Spectral gap of a quantum graph with 14 vertices and 21 wires

The wires are BL, CF, GH, GJ, KN of length 1; AB, AD, BE, CI, DJ, EJ, FG, FM, HI, HK of length 2; AC, CG, DE, EH, GK, IJ of length 4. The Hamiltonian is −d²/dx², with ψ continuous and outgoing slopes that add up to zero at each vertex, so λ₁ = 0. Bound the gap λ₂. Then enclose the next levels.

Bounds are rounded outwards (lower ones down, upper ones up). Percentages and ratios come from the printed bounds.

Cutting BL, FM or KN disconnects the graph, so rearrangement compares it only with an interval of the same length 49 (Nicaise): λ₂ ≥ π²/2401 ≥ 0.00411.

From above, take ψ linear on each wire, with A = 8, B = 10, C = −4, D = 7, E = 6, F = −5, G = −4, H = −5, I = −4, J = 1, K = −9, L = 11, M = −6, N = −9.

wire | ℓ | ∫ψ′² | ∫ψ | ∫ψ²
AB | 2 | 2 | 18 | 488/3
AC | 4 | 36 | 8 | 64
AD | 2 | 1/2 | 15 | 338/3
BE | 2 | 8 | 16 | 392/3
BL | 1 | 1 | 21/2 | 331/3
CF | 1 | 1 | −9/2 | 61/3
CG | 4 | 0 | −16 | 64
CI | 2 | 0 | −8 | 32
DE | 4 | 1/4 | 26 | 508/3
DJ | 2 | 18 | 8 | 38
EH | 4 | 121/4 | 2 | 124/3
EJ | 2 | 25/2 | 7 | 86/3
FG | 2 | 1/2 | −9 | 122/3
FM | 2 | 1/2 | −11 | 182/3
GH | 1 | 1 | −9/2 | 61/3
GJ | 1 | 25 | −3/2 | 13/3
GK | 4 | 25/4 | −26 | 532/3
HI | 2 | 1/2 | −9 | 122/3
HK | 2 | 8 | −14 | 302/3
IJ | 4 | 25/4 | −6 | 52/3
KN | 1 | 0 | −9 | 81
all | 49 | 315/2 | −8 | 1517

With its mean removed, λ₂ ≤ (315/2)/(1517 − (−8)²/49) = 15435/148538 ≤ 0.1040.

On all such functions, ∫ψ′² − 0.102∫ψ² has the diagonal (0.978, 1.83, 1.626, 0.978, 1.092, 1.83, 2.592, 1.944, 0.978, 1.944, 1.512, 0.966, 0.432, 0.966) and the off-diagonals −1.017 for ℓ = 1, −0.534 for ℓ = 2 and −0.318 for ℓ = 4. Of its pivots 0.978, 1.54, 1.50, 0.603, 0.601, 1.08, 1.97, 1.16, −0.044, 70.3, 1.42, 0.288, 0.132, 0.021, one is negative, so these functions' gap exceeds 0.102. The rest of a general ψ vanishes at the vertices, adds its energy without a cross term, and costs at least π²/16. By Cauchy–Schwarz, 1/λ₂ ≤ 1/0.102 + 16/π², so λ₂ ≥ 0.08752. Dividing the wires into equal elements, the same two arguments give:

length | nodes | lower | upper | width/upper | time
1 | 42 | 0.09687 | 0.09784 | 0.99% | 2 ms
1/2 | 91 | 0.09700 | 0.09725 | 0.26% | 5 ms
1/4 | 189 | 0.097041 | 0.097102 | 0.063% | 20 ms
1/8 | 385 | 0.097049 | 0.097065 | 0.016% | 0.1 s

On a wire of length ℓ, a solution of energy k² is fixed by its end values, which allows an exact count. The number of levels below k² is Σ⌊kℓ/π⌋ plus the number of negative Gaussian pivots of the vertex matrix with diagonal Σ cot kℓ and off-diagonals −1/sin kℓ.

Here every kℓ is below π, so only the pivots count.

k | pivots, A to N | count
0.31153 | 3.12, 4.95, 4.75, 1.90, 1.81, 3.39, 6.14, 3.51, −0.599, 67.2, 4.49, 0.905, 0.417, 0.00011 | 1
0.31154 | 3.12, 4.95, 4.75, 1.90, 1.81, 3.39, 6.14, 3.51, −0.600, 67.1, 4.49, 0.904, 0.417, −0.00032 | 2

The count alone gives 0.0970509 ≤ λ₂ ≤ 0.0970572, and its lower bound is 24 times the first one.

The same count encloses the next levels, here beside Friedlander's lower bound (nπ/98)² and the levels ((n − 1)π/49)² of an interval, which are no bound in general.

n | Friedlander | interval | lower | upper
3 | 0.00924 | 0.0164 | 0.1545 | 0.1546
4 | 0.0164 | 0.0370 | 0.2420 | 0.2421
5 | 0.0256 | 0.0658 | 0.3055 | 0.3056
6 | 0.0369 | 0.103 | 0.3293 | 0.3294
7 | 0.0503 | 0.148 | 0.4225 | 0.4226
8 | 0.0657 | 0.201 | 0.4586 | 0.4587
9 | 0.0832 | 0.263 | 0.5779 | 0.5780
10 | 0.102 | 0.333 | 0.6445 | 0.6446
11 | 0.124 | 0.411 | 0.7876 | 0.7877
12 | 0.147 | 0.497 | 0.9567 | 0.9568